Band bottom of a body-centred tetragonal array of antidots with space group I4̄2m

A particle in the infinite continuum has H = −∇²/(4π²) + V. The cell is spanned by perpendicular vectors of lengths 1, 1 and 0.8, with the extra translation (1/2, 1/2, 1/2). With centres in fractional coordinates, V = 8 in cubes of side 0.26 (parallel to the axes) centred at (0.15, 0.15, 0.15), (0.15, 0.85, 0.85), (0.35, 0.35, 0.65) and (0.35, 0.65, 0.35); and V = 0 elsewhere. Bound its least energy E₀.

Bounds are rounded outwards (lower ones down, upper ones up), and each term in a sum's upper bound is rounded up. Percentage widths come from the printed numbers.

The cubes fill f = 8×0.26³/0.8 ≈ 0.17576 of the cell. So ⟨V⟩ ≈ 1.40608, its variance is σ² ≈ 9.2716, and 0 ≤ E₀ ≤ 1.407. Wave vectors are listed in the reciprocal basis, so exp(2πi G·r) is periodic for integers G = (h, j, l) with h + j + l even, and |G|² = h² + j² + 1.5625l². The ground state is periodic, and every wave but the constant has kinetic energy t = |G|² ≥ 2. Temple's bound is ⟨V⟩ − σ²/(2 − ⟨V⟩) ≥ −14.3, no better than min V. Capping all those t at 2 lowers H to 2 + V minus 2 times the projector on the constant. So E is a lower bound if 2 + V − E is positive, with harmonic mean at least 2. At E = 0.289 that mean is 1/(0.17576/9.711 + 0.82424/1.711) ≈ 2.0007.

The Fourier coefficients are V(G) = V f F S, where F is the product of sin x/x at x = π × side × each Cartesian component of G, and S is the mean of exp(−2πi G·r) over the centres. Let w sum |V(G)|² over a set of equivalent G, so that by Parseval the w total σ². Off the constant, H ≥ t, so by the Schur complement any E below 2 with Σ w/(t − E) ≤ ⟨V⟩ − E is a lower bound. Try E = −0.182, with F and w calculated from unrounded values:

G | count | t | F | S | w | w/(t + 0.182) ≤
(1, 1, 0) | 4 | 2 | 0.796 | 0.345 | 0.5988 | 0.2745
(1, 0, 1) | 8 | 2.5625 | 0.745 | 0.345 | 1.0486 | 0.3821
(2, 0, 0) | 4 | 4 | 0.611 | −0.309 | 0.28185 | 0.0674
(0, 0, 2) | 2 | 6.25 | 0.436 | −0.309 | 0.0719 | 0.0112
(2, 1, 1) | 16 | 6.5625 | 0.455 | −0.107 + 0.622i | 2.616 | 0.3879
(2, 2, 0) | 4 | 8 | 0.373 | 0.095 | 0.0100 | 0.0013
(1, 1, 2) | 8 | 8.25 | 0.348 | −0.107 + 0.622i | 0.7619 | 0.0904
(3, 1, 0) | 8 | 10 | 0.232 | −0.559 | 0.266 | 0.0262

The remaining 3.6166, or 39% of σ², has t ≥ 10.25 and adds at most 0.3467. The total, 1.5877, is under ⟨V⟩ − E ≥ 1.5880, so E₀ ≥ −0.182, which is worse than 0.289, and even than min V.

Now keep all waves below t = Λ, and write [g] for a function's matrix in them. Schur's bound subtracts ([V²] − [V]²)/(Λ − E) from [V]. Capping the kinetic energy at Λ replaces [V] by [1/(Λ + V − E)]⁻¹ − Λ + E, since a positive g is at least [1/g]⁻¹. Either way, E is a lower bound if t plus that matrix has no eigenvalue below E.

waves | Λ | Ritz (upper) | Schur | capped | width/(⟨V⟩ − E₀) | time
1 | 2 | 1.41 | −1.36 | 0.28 | 154% | 4 ms
17 | 6.25 | 0.86 | 0.15 | 0.54 | 44% | 5 ms
47 | 10 | 0.71 | 0.53 | 0.59 | 16% | 9 ms
167 | 22.25 | 0.690 | 0.629 | 0.641 | 6.7% | 76 ms
369 | 38.6 | 0.679 | 0.655 | 0.658 | 2.9% | 0.5 s
995 | 72 | 0.6746 | 0.6651 | 0.6657 | 1.2% | 8.4 s

So 0.6657 ≤ E₀ ≤ 0.6746. The table's percentages take ⟨V⟩ − E₀ as 0.73148. From 167 waves on, the width falls about as Λ^−1.5. The Ritz state has kinetic energy 0.35, and 4.0% of its weight in the cubes, which fill 18%.

Second-order perturbation theory has Σw/t ≈ 0.2994 + 0.4092 + 0.0705 + 0.0115 + 0.3986 + 0.0013 + 0.0924 + 0.0266, plus at most 0.3529. Its energy, in [−0.257, 0.097], is provably too low.

At other strengths:

V scaled by | ⟨V⟩ | capped, one wave | E₀ from 369 waves
−1 | −1.406 | −6.437 | [−3.54, −3.43]
0.25 | 0.352 | 0.184 | [0.2768, 0.2794]
1 | 1.406 | 0.289 | [0.658, 0.679]
4 | 5.624 | 0.334 | [1.010, 1.099]